# Turning a rounded numerical certificate into a proof: 2 electrons in 3 orbitals of NS⁺ at 1.23 Å

NS⁺, with its nuclei 1.23 Å apart along z. We keep 2 electrons in 3 localized RHF/cc-pVDZ orbitals, and freeze the other 20. Filled in the mean field: 1 = πy(N–S). Empty: 2 = πx*(N–S), 3 = πy*(N–S).

H = Σ h_pq E_pq + ½ Σ (pq|rs) (E_pq E_rs − δ_qr E_ps), where E_pq = a†_p↑ a_q↑ + a†_p↓ a_q↓. It is defined by these rounded integrals, in units of 5 millihartree, with h_pq = h_qp and (pq|rs) = (qp|rs) = (rs|pq). Any others are zero.
h11 = −290, h22 = −214, h33 = −205, h13 = −11
(11|11) = 105, (11|22) = 91, (11|33) = 98, (22|22) = 100, (22|33) = 92, (33|33) = 100
(12|12) = 3, (13|13) = 27, (23|23) = 4
(11|13) = 11, (22|13) = 12, (33|13) = 14
(12|23) = 1

Proved bounds are rounded outwards, and the gaps between them come from the printed numbers. Means, estimates and other approximate numbers below are rounded one at a time, so a list of them can miss its exact total in the last digit, and one that shows as zero may just be small.

Let E be the lowest energy of 2 electrons with total spin 0. A numerical solver can find a sum of squares that nearly equals H − L, but its output is inexact, so it proves nothing as it stands. The aim is to repair it while giving up as little of L as possible. We keep very few digits here, so that the cost of each step shows.

## A trial state

H is small enough to diagonalize numerically, so we use the ground state and its energy to choose a short trial state, allowing up to nine configurations and 30 determinants in all. For an upper bound, mix these configurations, where |200⟩ means a†_1↑ a†_1↓ acting on the vacuum, and so on:
φ1 = |200⟩
φ2 = |002⟩
The determinant |200⟩ has the energy −2·290 + 105 = −475. By the Slater–Condon rules, the lower triangle of ⟨φi|H + 475|φj⟩ is
φ1: 0
φ2: 27, 165
Take ψ = 20 φ1 − 3 φ2. Then ⟨ψ|H + 475|ψ⟩ = −1755 and ⟨ψ|ψ⟩ = 409, so E ≤ −475 − 1755/409 ≤ −479.29.

## The solver's answer

Let e_pqrs = E_pq E_rs − δ_qr E_ps, n_p = E_pp and T_pq = E_pq + E_qp, with numbers in place of subscripts, as in e1123, let N count the electrons, and let S² be the square of their total spin. P_pp = a_p↓ a_p↑ and P_pq = a_q↓ a_p↑ + a_p↓ a_q↑ remove singlet pairs. R_pq = (√2 a_q↑ a_p↑, a_q↓ a_p↑ + a_q↑ a_p↓, √2 a_q↓ a_p↓) removes a triplet pair. S_pq = ½ a_p† σ a_q, with σ the Pauli matrices, is a spin vector. Products of vectors are summed over their components. We give the solver a small penalty, refined over three runs, that favours using fewer operators. Here we let the solver use only one-electron operators and the P and R. The solver says that H − L ≈ Σ G_XY X†Y + Z, with L = −479.35, where
Z = (N − 2)(−239.7 + 65.3 n1 + 38.3 n2 + 62.2 n3 + 12.4 T13) + 17 S²
vanishes on the states in question. G should be positive semidefinite, which would make the first part a sum of squares. It has these blocks, shown by their lower triangles.

Block 1:
P11: 0.1
P22: 2, 48.9
P33: 0.3, 7.8, 1.3
P13: 0, 1, 0.2, 0

Block 2:
R12: 0.7

Block 3:
n1: 0
E13: −0.2, 53.1
n2: 0, −0.4, 0
E31: 0, 8.5, −0.1, 1.3
n3: 0, 0.3, 0, 0.1, 0

Block 4:
E12: 23.1
E21: 0.4, 0
E23: −0.1, 0, 0.2
E32: 0.9, 0, −1.9, 20.9

Block 5:
S11: 0.1
S13: 1.9, 41
S22: 0, −0.1, 0
S31: −0.3, −6.5, 0, 1
S33: −0.1, −1.6, 0, 0.3, 0.1

Block 6:
S12: 9.6
S21: −0.2, 0

## What is wrong with it

First, the identity isn't exact. To find the error ε = H − L − Z − Σ G X†Y, put everything in normal order, using
P_pr†P_qs = e_pqrs + e_psrq, halved for each P with two equal indices
R_pr†R_qs = e_pqrs − e_psrq
E_qp†E_rs = e_pqrs + δ_qr E_ps
S_qp†S_rs = ¾ δ_qr E_ps − ¼ e_pqrs − ½ e_psrq
An operator and its adjoint have the same mean in a real state, so we count them together. For example, here are a few coefficients in H, less those in Z and in each block that has them:
e1111: 52.5 − 52.55 − 0.05 + 0.075 = −0.025
e1212: 3 − 2 − 0.8 − 0.3 = −0.1
e1322: 24 − 24.8 + 1 − 0.05 = 0.15
e1333: 28 − 24.8 − 0.4 − 0.8 − 1.95 = 0.05
e3333: 50 − 49.45 − 0.65 + 0.075 = −0.025
Altogether,
ε = −0.05 + 0.125 E11 − 0.3 E13 + 0.05 E22 + 0.025 E33 − 0.025 e1111 − 0.05 e1133 − 0.1 e1212 + 0.1 e1223 + 0.2 e1232 − 0.05 e1313 + 0.15 e1322 + 0.05 e1333 − 0.1 e2332 − 0.025 e3333

Second, an optimal G has eigenvalues at zero, and rounding pushes some of them below it. The blocks' lowest eigenvalues, rounded down and checked exactly, are −0.053, 0.7, −0.107, −0.007, −0.059 and −0.005.

## The crudest repair

The mean of each E is at most 2 in size, and that of each e at most 4. Adding up the sizes of the coefficients gives ε ≥ −0.05 − 2·0.5 − 4·0.85 = −4.45. A block whose lowest eigenvalue is −η is at least −η Σ X†X, and each X†X is at most its largest eigenvalue:
block 1: Σ X†X ≤ 1 + 1 + 1 + 2 = 5
block 3: Σ X†X ≤ 4 + 2 + 4 + 2 + 4 = 16
block 4: Σ X†X ≤ 2 + 2 + 2 + 2 = 8
block 5: Σ X†X ≤ 0.75 + 1.5 + 0.75 + 1.5 + 0.75 = 5.25
block 6: Σ X†X ≤ 1.5 + 1.5 = 3
So E ≥ −479.35 − 4.45 − 5·0.053 − 16·0.107 − 8·0.007 − 5.25·0.059 − 3·0.005 = −486.15775.

## Using the number of pairs

That allows every term of ε to be as bad as the limits of 2 and 4 permit, all at once, although its mean in ψ is only about 0.16. A better way is to treat ε like a Hamiltonian. For a fixed number of particles it is a constant plus a sum over pairs, with its one-particle part shared among each particle's partners. So it is at least that constant, plus the number of singlet pairs times the lowest singlet eigenvalue of that two-particle matrix, and the same for triplets. Here the electrons form 1 singlet and 0 triplet pairs, and the 4 holes 3 and 3. With the eigenvalues rounded down,
by electrons, ε ≥ −0.05 − 0.22 = −0.27
by holes, ε ≥ 0.25 − 3·0.257 − 3·0.052 = −0.677

The same method applies to the sum of the terms −η Σ X†X, whose mean in ψ is about −0.80. By electrons, it is at least −0.855. By holes, it is at least −1.549 − 3·0.084 + 3·0.192 = −1.225. So E ≥ −479.35 − 0.27 − 0.855 = −480.475.

## Letting the pair blocks absorb the errors

An error only matters in the directions where G is nearly zero. Elsewhere G can absorb it for nothing. The blocks of P and R are themselves a two-particle matrix for electrons, and those of their adjoints are one for holes. So add ε, and the terms −η Σ X†X of all the other blocks, to one of these before taking its lowest eigenvalues.
With blocks 1 and 2, by electrons, the sum is at least −0.05 − 0.966 = −1.016.
So E ≥ −479.35 − 1.016 = −480.366.

## Raising only the cheap diagonal entries

Adding η to every diagonal entry of a block costs η times the mean of Σ X†X. It may be cheaper to raise only the entries that its negative directions need, and among those to prefer an X†X with a small mean in ψ.
In block 3 the means are about 3.91, 0.04, 0.00, 1.96 and 0.09. Adding 0.03 for n1, 0.14 for n2, 0.14 for E31 and 0.16 for n3 makes it positive.
In block 4 the means are about 0.00, 1.96, 0.04 and 0.00. Adding 0.01 for E21 makes it positive.
In block 5 the means are about 0.00, 0.03, 0.00, 1.47 and 0.00. Adding 0.03 for S11, 0.06 for S22, 0.05 for S31 and 0.14 for S33 makes it positive.
In block 6 the means are about 0.00 and 1.47. Adding 0.01 for S21 makes it positive.
With these in place of the terms in η, the sum by electrons is at least −0.05 − 0.819 = −0.869. So E ≥ −479.35 − 0.869 = −480.219.

## Writing out the squares instead

Another way to make a block positive is to write it as explicit squares. Complete the square on its largest diagonal entry, round the coefficients, and repeat until only rounding errors are left. Squares are positive however they are rounded, and what is left of the block joins ε.
block 3: 53.1|E13 − 0.01 n2 + 0.16 E31 + 0.01 n3|²
block 4: 23.1|E12 + 0.02 E21 + 0.04 E32|² + 20.9|E32 − 0.09 E23|²
block 5: 41|S13 + 0.05 S11 − 0.16 S31 − 0.04 S33|²
block 6: 9.6|S12 − 0.02 S21|²
With no terms in η, the sum by electrons is then at least −0.05 − 1.196 = −1.246. So E ≥ −479.35 − 1.246 = −480.596.

## What each repair costs

| repair | loss from L, in millihartree |
| --- | --- |
| adding up the sizes | 34.0 |
| counting pairs | 5.63 |
| absorbing the errors | 5.08 |
| raising only the cheap entries | 4.34 |
| writing out the squares | 6.23 |

## Result

So, rounding outwards, −480.22 ≤ E ≤ −479.29 is proved for this Hamiltonian. The window is 0.93 wide (about 4.7 millihartree). Diagonalizing in floating point gives E ≈ −479.35, which isn't part of the proof.

# The same method for 2 electrons in 3 orbitals of NS⁺ at 2.10 Å

NS⁺, with its nuclei 2.10 Å apart along z. We keep 2 electrons in 3 localized RHF/cc-pVDZ orbitals, and freeze the other 20. Filled in the mean field: 1 = πy(N–S). Empty: 2 = πx*(N–S), 3 = πy*(N–S).

H = Σ h_pq E_pq + ½ Σ (pq|rs) (E_pq E_rs − δ_qr E_ps), where E_pq = a†_p↑ a_q↑ + a†_p↓ a_q↓. It is defined by these rounded integrals, in units of 5 millihartree, with h_pq = h_qp and (pq|rs) = (qp|rs) = (rs|pq). Any others are zero.
h11 = −221, h22 = −210, h33 = −195, h13 = 6
(11|11) = 80, (11|22) = 69, (11|33) = 74, (22|22) = 107, (22|33) = 98, (33|33) = 107
(12|12) = 2, (13|13) = 27, (23|23) = 5
(11|13) = −6, (22|13) = 22, (33|13) = 25
(12|23) = 2

Let E be the lowest energy of 2 electrons with total spin 1.

## A trial state

H is small enough to diagonalize numerically, so we use the ground state and its energy to choose a short trial state, allowing up to nine configurations and 30 determinants in all. For an upper bound, mix these configurations, where |↑↑0⟩ means a†_1↑ a†_2↑ acting on the vacuum, and so on:
φ1 = |↑↑0⟩
φ2 = |0↑↑⟩
The determinant |↑↑0⟩ has the energy −221 − 210 + 69 − 2 = −364. By the Slater–Condon rules, the lower triangle of ⟨φi|H + 364|φj⟩ is
φ1: 0
φ2: −26, 52
Take ψ = 10 φ1 + 4 φ2. Then ⟨ψ|H + 364|ψ⟩ = −1248 and ⟨ψ|ψ⟩ = 116, so E ≤ −364 − 1248/116 ≤ −374.75.

## The solver's answer

Here we let the solver use only one-electron operators and the P and R. The solver says that H − L ≈ Σ G_XY X†Y + Z, with L = −374.77, where
Z = (N − 2)(−190.2 + 40.3 n1 + 33.6 n2 + 40.1 n3 − 1.4 T13) + 2.8(S² − 2)
vanishes on the states in question. G should be positive semidefinite, which would make the first part a sum of squares. It has these blocks, shown by their lower triangles.

Block 1:
P11: 1.7
P22: 2, 28.3
P33: 3.9, 5, 9.1
P13: 1.4, 2, 3.1, 1.1

Block 2:
P12: 1.5
P23: 3.3, 7.2

Block 3:
n1: 1
E13: −3.7, 22.3
n2: −2.5, 12.9, 7.9
E31: −2.3, 11.5, 7.1, 6.4
n3: −3.1, 14.9, 9.2, 8.3, 10.9

Block 4:
E12: 3.2
E32: −1.3, 0.6

## What is wrong with it

First, the identity isn't exact.
For example, here are a few coefficients in H, less those in Z and in each block that has them:
e1133: 74 − 79 − 1.1 + 6.2 = 0.1
e1221: 2 + 2.8 − 1.5 − 3.2 = 0.1
e1322: 44 + 2.8 − 6.6 − 40 = 0.2
e2222: 53.5 − 31.5 − 14.15 − 7.9 = −0.05
e2233: 98 − 72.3 − 7.2 − 18.4 = 0.1
Altogether,
ε = −0.03 − 0.05 e1111 + 0.1 e1133 + 0.1 e1221 + 0.1 e1313 + 0.2 e1322 + 0.2 e1333 − 0.05 e2222 + 0.1 e2233 + 0.05 e3333

Second, an optimal G has eigenvalues at zero, and rounding pushes some of them below it. The blocks' lowest eigenvalues, rounded down and checked exactly, are −0.039, −0.011, −0.024 and 0.061.

## The crudest repair

Adding up the sizes of the coefficients gives ε ≥ −0.03 − 4·0.95 = −3.83. A block whose lowest eigenvalue is −η is at least −η Σ X†X, and each X†X is at most its largest eigenvalue:
block 1: Σ X†X ≤ 1 + 1 + 1 + 2 = 5
block 2: Σ X†X ≤ 2 + 2 = 4
block 3: Σ X†X ≤ 4 + 2 + 4 + 2 + 4 = 16
So E ≥ −374.77 − 3.83 − 5·0.039 − 4·0.011 − 16·0.024 = −379.223.

## Using the number of pairs

That allows every term of ε to be as bad as the limits of 2 and 4 permit, all at once, although its mean in ψ is only about −0.17. A better way is to treat ε like a Hamiltonian. Here the electrons form 0 singlet and 1 triplet pairs, and the 4 holes 2 and 4. With the eigenvalues rounded down,
by electrons, ε ≥ −0.03 − 0.142 = −0.172
by holes, ε ≥ 0.47 − 2·0.311 − 4·0.1 = −0.552

The same method applies to the sum of the terms −η Σ X†X, whose mean in ψ is about −0.07. By electrons, it is at least −0.072. By holes, it is at least −0.527 − 2·0.035 + 4·0.09 = −0.237. So E ≥ −374.77 − 0.172 − 0.072 = −375.014.

## Letting the pair blocks absorb the errors

The blocks of P and R are themselves a two-particle matrix for electrons, and those of their adjoints are one for holes. So add ε, and the terms −η Σ X†X of all the other blocks, to one of these before taking its lowest eigenvalues.
With blocks 1 and 2, by electrons, the sum is at least −0.03 − 0.214 = −0.244.
So E ≥ −374.77 − 0.244 = −375.014.

## Raising only the cheap diagonal entries

In block 3 the means are about 0.86, 0.14, 1.00, 0.86 and 0.14. Adding 0.02 for n1, 0.01 for E31 and 0.07 for n3 makes it positive.
With these in place of the terms in η, the sum by electrons is at least −0.03 − 0.179 = −0.209. So E ≥ −374.77 − 0.209 = −374.979.

## Writing out the squares instead

block 3: 22.3|E13 − 0.17 n1 + 0.58 n2 + 0.52 E31 + 0.67 n3|² + 0.89|n3 − 0.63 n1 + 0.6 n2 + 0.6 E31|²
With no terms in η, the sum by electrons is then at least −0.03 − 0.073 = −0.103. So E ≥ −374.77 − 0.103 = −374.873.

## What each repair costs

| repair | loss from L, in millihartree |
| --- | --- |
| adding up the sizes | 22.3 |
| counting pairs | 1.22 |
| absorbing the errors | 1.22 |
| raising only the cheap entries | 1.04 |
| writing out the squares | 0.515 |

## Result

So, rounding outwards, −374.88 ≤ E ≤ −374.75 is proved for this Hamiltonian. The window is 0.13 wide (about 0.65 millihartree). Diagonalizing in floating point gives E ≈ −374.77, which isn't part of the proof.

# The same method for two empty orbitals and one lone pair of NS⁺ at 2.95 Å

NS⁺, with its nuclei 2.95 Å apart along z. We keep 2 electrons in 3 localized RHF/cc-pVDZ orbitals, and freeze the other 20. Filled in the mean field: 1 = py(S). Empty: 2 = px(N), 3 = py(N).

H = Σ h_pq E_pq + ½ Σ (pq|rs) (E_pq E_rs − δ_qr E_ps), where E_pq = a†_p↑ a_q↑ + a†_p↓ a_q↓. It is defined by these rounded integrals, in units of 5 millihartree, with h_pq = h_qp and (pq|rs) = (qp|rs) = (rs|pq). Any others are zero.
h11 = −209, h22 = −164, h33 = −157, h13 = 13
(11|11) = 88, (11|22) = 43, (11|33) = 45, (22|22) = 132, (22|33) = 119, (33|33) = 132
(12|12) = 1, (13|13) = 10, (23|23) = 7
(11|13) = −13, (22|13) = 21, (33|13) = 24
(12|23) = 2

Let E be the lowest energy of 2 electrons with total spin 1.

## A trial state

H is small enough to diagonalize numerically, so we use the ground state and its energy to choose a short trial state, allowing up to nine configurations and 30 determinants in all. For an upper bound, mix these configurations, where |↑↑0⟩ means a†_1↑ a†_2↑ acting on the vacuum, and so on:
φ1 = |↑↑0⟩
φ2 = |0↑↑⟩
The determinant |↑↑0⟩ has the energy −209 − 164 + 43 − 1 = −331. By the Slater–Condon rules, the lower triangle of ⟨φi|H + 331|φj⟩ is
φ1: 0
φ2: −32, 122
Take ψ = 20 φ1 + 5 φ2. Then ⟨ψ|H + 331|ψ⟩ = −3350 and ⟨ψ|ψ⟩ = 425, so E ≤ −331 − 3350/425 ≤ −338.88.

## The solver's answer

Here we let the solver use only one-electron operators and the P and R. The solver says that H − L ≈ Σ G_XY X†Y + Z, with L = −338.88, where
Z = (N − 2)(−189.3 + 49.4 n1 + 22.5 n2 + 40.2 n3 − 2.9 T13) + 19.9(S² − 2)
vanishes on the states in question. G should be positive semidefinite, which would make the first part a sum of squares. It has these blocks, shown by their lower triangles.

Block 1:
P11: 0
P22: 0.8, 91.8
P33: 0.1, 7, 14.3
P13: 0, 2, 2.8, 0.6

Block 2:
P12: 1.7
P23: 6.7, 25.7

Block 3:
n1: 9.5
E13: −3.2, 24.1
n2: −10.3, 9.1, 12.6
E31: −6.9, 4.9, 8.1, 5.3
n3: −17.6, 10.9, 20.3, 13.3, 33.6

Block 4:
E12: 19.1
E21: 0.1, 0
E23: 0.1, 0, 0
E32: −4.7, 0, 0, 1.2

## What is wrong with it

First, the identity isn't exact.
For example, here are a few coefficients in H, less those in Z and in each block that has them:
e1122: 43 − 61.95 − 1.7 + 20.6 = −0.05
e1133: 45 − 79.65 − 0.6 + 35.2 = −0.05
e1331: 10 + 19.9 − 0.6 − 29.4 = −0.1
e1333: 48 + 5.8 − 5.6 − 48.4 = −0.2
e3333: 66 − 25.275 − 7.15 − 33.6 = −0.025
Altogether,
ε = 0.08 − 0.025 E11 − 0.025 E22 − 0.125 E33 + 0.025 e1111 − 0.05 e1122 − 0.05 e1133 + 0.1 e1221 − 0.2 e1232 + 0.1 e1313 − 0.1 e1331 − 0.2 e1333 − 0.075 e2222 − 0.05 e2233 − 0.025 e3333

Second, an optimal G has eigenvalues at zero, and rounding pushes some of them below it. The blocks' lowest eigenvalues, rounded down and checked exactly, are −0.017, −0.044, −0.025 and −0.02.

## The crudest repair

Adding up the sizes of the coefficients gives ε ≥ 0.08 − 2·0.175 − 4·0.975 = −4.17. A block whose lowest eigenvalue is −η is at least −η Σ X†X, and each X†X is at most its largest eigenvalue:
block 1: Σ X†X ≤ 1 + 1 + 1 + 2 = 5
block 2: Σ X†X ≤ 2 + 2 = 4
block 3: Σ X†X ≤ 4 + 2 + 4 + 2 + 4 = 16
block 4: Σ X†X ≤ 2 + 2 + 2 + 2 = 8
So E ≥ −338.88 − 4.17 − 5·0.017 − 4·0.044 − 16·0.025 − 8·0.02 = −343.871.

## Using the number of pairs

That allows every term of ε to be as bad as the limits of 2 and 4 permit, all at once, although its mean in ψ is only about −0.12. A better way is to treat ε like a Hamiltonian. Here the electrons form 0 singlet and 1 triplet pairs, and the 4 holes 2 and 4. With the eigenvalues rounded down,
by electrons, ε ≥ 0.08 − 0.2 = −0.12
by holes, ε ≥ −1.02 − 2·0.129 + 4·0.058 = −1.046

The same method applies to the sum of the terms −η Σ X†X, whose mean in ψ is about −0.10. By electrons, it is at least −0.095. By holes, it is at least −0.561 − 2·0.046 + 4·0.122 = −0.165. So E ≥ −338.88 − 0.12 − 0.095 = −339.095.

## Letting the pair blocks absorb the errors

The blocks of P and R are themselves a two-particle matrix for electrons, and those of their adjoints are one for holes. So add ε, and the terms −η Σ X†X of all the other blocks, to one of these before taking its lowest eigenvalues.
With blocks 1 and 2, by electrons, the sum is at least 0.08 − 0.295 = −0.215.
So E ≥ −338.88 − 0.215 = −339.095.

## Raising only the cheap diagonal entries

In block 3 the means are about 0.94, 0.06, 1.00, 0.94 and 0.06. Adding 0.03 for n1 and 0.06 for n3 makes it positive.
In block 4 the means are about 0.06, 0.00, 0.00 and 0.94. Adding 0.03 for E21 and 0.03 for E23 makes it positive.
With these in place of the terms in η, the sum by electrons is at least 0.08 − 0.26 = −0.18. So E ≥ −338.88 − 0.18 = −339.06.

## Writing out the squares instead

block 3: 33.6|n3 − 0.52 n1 + 0.32 E13 + 0.6 n2 + 0.4 E31|² + 20.7|E13 + 0.12 n1 + 0.13 n2 + 0.03 E31|² + 0.15|n2 − 0.91 n1 − 0.29 E31|²
block 4: 19.1|E12 + 0.01 E21 + 0.01 E23 − 0.25 E32|²
With no terms in η, the sum by electrons is then at least 0.08 − 0.528 = −0.448. So E ≥ −338.88 − 0.448 = −339.328.

## What each repair costs

| repair | loss from L, in millihartree |
| --- | --- |
| adding up the sizes | 25.0 |
| counting pairs | 1.07 |
| absorbing the errors | 1.07 |
| raising only the cheap entries | 0.900 |
| writing out the squares | 2.24 |

## Result

So −339.06 ≤ E ≤ −338.88 is proved for this Hamiltonian. The window is 0.18 wide (about 0.90 millihartree). Diagonalizing in floating point gives E ≈ −338.88, which isn't part of the proof.

# The same method for one C–C σ bond and one empty orbital of vinyllithium with its Li–C2–C3–H5 dihedral at 20°

Vinyllithium (C₂H₃Li, SMILES [Li]C=C, with its heavy atoms numbered from the left), turned about its C2–C3 bond so that the dihedral Li–C2–C3–H5 is 20° (from 0°). Bond lengths in Å: C2–C3 1.33. We keep 2 electrons in 3 localized RHF/6-31G orbitals, and freeze the other 16. Filled in the mean field: 1 = σ(C2–C3). Empty: 2 = p(Li), 3 = σ*(C2–C3).

H = Σ h_pq E_pq + ½ Σ (pq|rs) (E_pq E_rs − δ_qr E_ps), where E_pq = a†_p↑ a_q↑ + a†_p↓ a_q↓. It is defined by these rounded integrals, in millihartree, with h_pq = h_qp and (pq|rs) = (qp|rs) = (rs|pq). Any others are zero.
h11 = −1571, h22 = −283, h33 = −256, h12 = 7, h13 = 2, h23 = −7
(11|11) = 751, (11|22) = 194, (11|33) = 673, (22|22) = 214, (22|33) = 192, (33|33) = 657
(12|12) = 4, (13|13) = 142, (23|23) = 2
(11|12) = −7, (11|13) = −2, (22|13) = 7, (33|12) = −6, (33|13) = 7, (33|23) = −1
(13|23) = −2

Let E be the lowest energy of 2 electrons with total spin 0.

## A trial state

H is small enough to diagonalize numerically, so we use the ground state and its energy to choose a short trial state, allowing up to nine configurations and 30 determinants in all. For an upper bound, mix these configurations, where |200⟩ means a†_1↑ a†_1↓ acting on the vacuum, and so on:
φ1 = |200⟩
φ2 = |002⟩
The determinant |200⟩ has the energy −2·1571 + 751 = −2391. By the Slater–Condon rules, the lower triangle of ⟨φi|H + 2391|φj⟩ is
φ1: 0
φ2: 142, 2536
Take ψ = 20 φ1 − φ2. Then ⟨ψ|H + 2391|ψ⟩ = −3144 and ⟨ψ|ψ⟩ = 401, so E ≤ −2391 − 3144/401 ≤ −2398.8.

## The solver's answer

The solver says that H − L ≈ Σ G_XY X†Y + Z, with L = −2399, where
Z = (N − 2)(−601 + 292 n1 − 100 n2 + 321 n3 − 6 T12 + 4 T13 − T23) − 4 S²
vanishes on the states in question. G should be positive semidefinite, which would make the first part a sum of squares. It has these blocks, shown by their lower triangles.

Block 1:
P11: 0
P22: 1, 15
P33: 1, 11, 8

Block 2:
R12: 0
R13: −1, 217
R23: 0, 1, 0

Block 3:
P11†: 162
P22†: 3, 0
P33†: 9, 0, 1
P12†: −1, 0, 0, 0
P13†: −1, 0, 0, 0, 0

Block 4:
R12†: 0
R13†: 1, 172

Block 5:
E12: 0
E13: −1, 691
n2: 6, 3, 196
E23: 0, −1, −2, 0
E31: 0, 39, 0, 0, 2
E32: 0, 5, 3, −1, 0, 5
n3: 0, 1, −9, 0, 0, 0, 0

Block 6:
S11: 0
S12: 0, 0
S13: 6, −3, 660
S23: 0, 0, 1, 1
S31: 0, 0, −37, 0, 2
S32: 0, 0, 9, 5, −1, 27
S33: 0, 0, −3, 0, 0, 0, 0

## What is wrong with it

First, the identity isn't exact. To find the error ε = H − L − Z − Σ G X†Y, put everything in normal order, using
P_pr†P_qs = e_pqrs + e_psrq, halved for each P with two equal indices
R_pr†R_qs = e_pqrs − e_psrq
E_qp†E_rs = e_pqrs + δ_qr E_ps
S_qp†S_rs = ¾ δ_qr E_ps − ¼ e_pqrs − ½ e_psrq
The adjoints of P and R give the same two-electron terms, along with one-electron terms and constants from their commutators. For example, here are a few coefficients in H, less those in Z and in each block that has them:
e1123: 2 + 2 − 2 − 3 = −1
e1313: 142 − 1 − 9 − 78 − 55.5 = −1.5
e1331: 142 − 4 + 217 + 172 − 693 + 165.5 = −0.5
e1333: 14 − 8 − 2 − 4.5 = −0.5
e2233: 192 − 223 + 18 + 14 = 1
Altogether,
ε = 2 − 0.5 E11 + 1.5 E12 + E13 − 0.25 E22 + 0.5 E23 − 0.75 E33 − 0.5 e1111 − e1113 − e1123 + 0.5 e1231 − 2 e1233 − 1.5 e1313 − 0.5 e1323 − 0.5 e1331 − 0.5 e1333 + 0.5 e2222 + e2233 + 0.5 e2323

Second, an optimal G has eigenvalues at zero, and rounding pushes some of them below it. The blocks' lowest eigenvalues, rounded down and checked exactly, are −0.29, −0.01, −0.13, −0.01, −0.64 and −0.51.

## The crudest repair

Adding up the sizes of the coefficients gives ε ≥ 2 − 2·4.5 − 4·10 = −47. A block whose lowest eigenvalue is −η is at least −η Σ X†X, and each X†X is at most its largest eigenvalue:
block 1: Σ X†X ≤ 1 + 1 + 1 = 3
block 2: Σ X†X ≤ 6 + 6 + 6 = 18
block 3: Σ X†X ≤ 1 + 1 + 1 + 2 + 2 = 7
block 4: Σ X†X ≤ 6 + 6 = 12
block 5: Σ X†X ≤ 2 + 2 + 4 + 2 + 2 + 2 + 4 = 18
block 6: Σ X†X ≤ 0.75 + 1.5 + 1.5 + 1.5 + 1.5 + 1.5 + 0.75 = 9
So E ≥ −2399 − 47 − 3·0.29 − 18·0.01 − 7·0.13 − 12·0.01 − 18·0.64 − 9·0.51 = −2464.19.

## Using the number of pairs

That allows every term of ε to be as bad as the limits of 2 and 4 permit, all at once, although its mean in ψ is only about 0.2. A better way is to treat ε like a Hamiltonian. Here the electrons form 1 singlet and 0 triplet pairs, and the 4 holes 3 and 3. With the eigenvalues rounded down,
by electrons, ε ≥ 2 − 3.45 = −1.45
by holes, ε ≥ 4 − 3·2.57 − 3·1.02 = −6.77

The same method applies to the sum of the terms −η Σ X†X, whose mean in ψ is about −2.6. By electrons, it is at least −1.03 − 6.49 = −7.52. By holes, it is at least −6.17 − 3·1.52 + 3·0.45 = −9.38. So E ≥ −2399 − 1.45 − 7.52 = −2407.97.

## Letting the pair blocks absorb the errors

The blocks of P and R are themselves a two-particle matrix for electrons, and those of their adjoints are one for holes. So add ε, and the terms −η Σ X†X of all the other blocks, to one of these before taking its lowest eigenvalues.
With blocks 1 and 2, by electrons, the sum is at least 0.97 − 7.98 = −7.01.
With blocks 3 and 4, by holes, the sum is at least −2.17 − 3·2.37 − 3·0.13 = −9.67.
So E ≥ −2399 − 7.01 = −2406.01.
We try the remaining repairs only by electrons.

## Raising only the cheap diagonal entries

In block 3 the means are about 0.00, 1.00, 1.00, 0.00 and 0.00. Adding 0.2 for P22†, 0.2 for P12† and 0.2 for P13† makes it positive.
In block 4 the means are about 0.01 and 0.00. Adding 0.1 for R12† makes it positive.
In block 5 the means are about 0.00, 0.00, 0.00, 0.00, 2.00, 0.00 and 0.01. Adding 0.8 for E12, 0.4 for E23, 0.3 for E31 and 1 for n3 makes it positive.
In block 6 the means are about 0.00, 0.00, 0.00, 0.00, 1.50, 0.00 and 0.00. Adding 1.3 for S11, 0.7 for S12, 0.4 for S23, 0.4 for S31 and 0.7 for S33 makes it positive.
With these in place of the terms in η, the sum by electrons is at least 0.4 − 5.84 = −5.44. So E ≥ −2399 − 5.44 = −2404.44.

## Writing out the squares instead

block 3: 162|P11† + 0.02 P22† + 0.06 P33† − 0.01 P12† − 0.01 P13†|²
block 4: 172|R13† + 0.01 R12†|²
block 5: 691|E13 + 0.06 E31 + 0.01 E32|² + 196|n2 + 0.03 E12 − 0.01 E23 + 0.02 E32 − 0.05 n3|² + 4.85|E32 − 0.02 E12 − 0.2 E23 − 0.09 E31 + 0.04 n3|²
block 6: 660|S13 + 0.01 S11 − 0.06 S31 + 0.01 S32|² + 26.9|S32 + 0.19 S23 − 0.02 S31|²
With no terms in η, the sum by electrons is then at least 2.184 − 13.97 = −11.786. So E ≥ −2399 − 11.786 = −2410.786.

## What each repair costs

| repair | loss from L, in millihartree |
| --- | --- |
| adding up the sizes | 65.2 |
| counting pairs | 8.97 |
| absorbing the errors | 7.01 |
| raising only the cheap entries | 5.44 |
| writing out the squares | 11.8 |

## Result

So, rounding outwards, −2404.5 ≤ E ≤ −2398.8 is proved for this Hamiltonian. The window is 5.7 millihartree wide. Diagonalizing in floating point gives E ≈ −2398.9, which isn't part of the proof.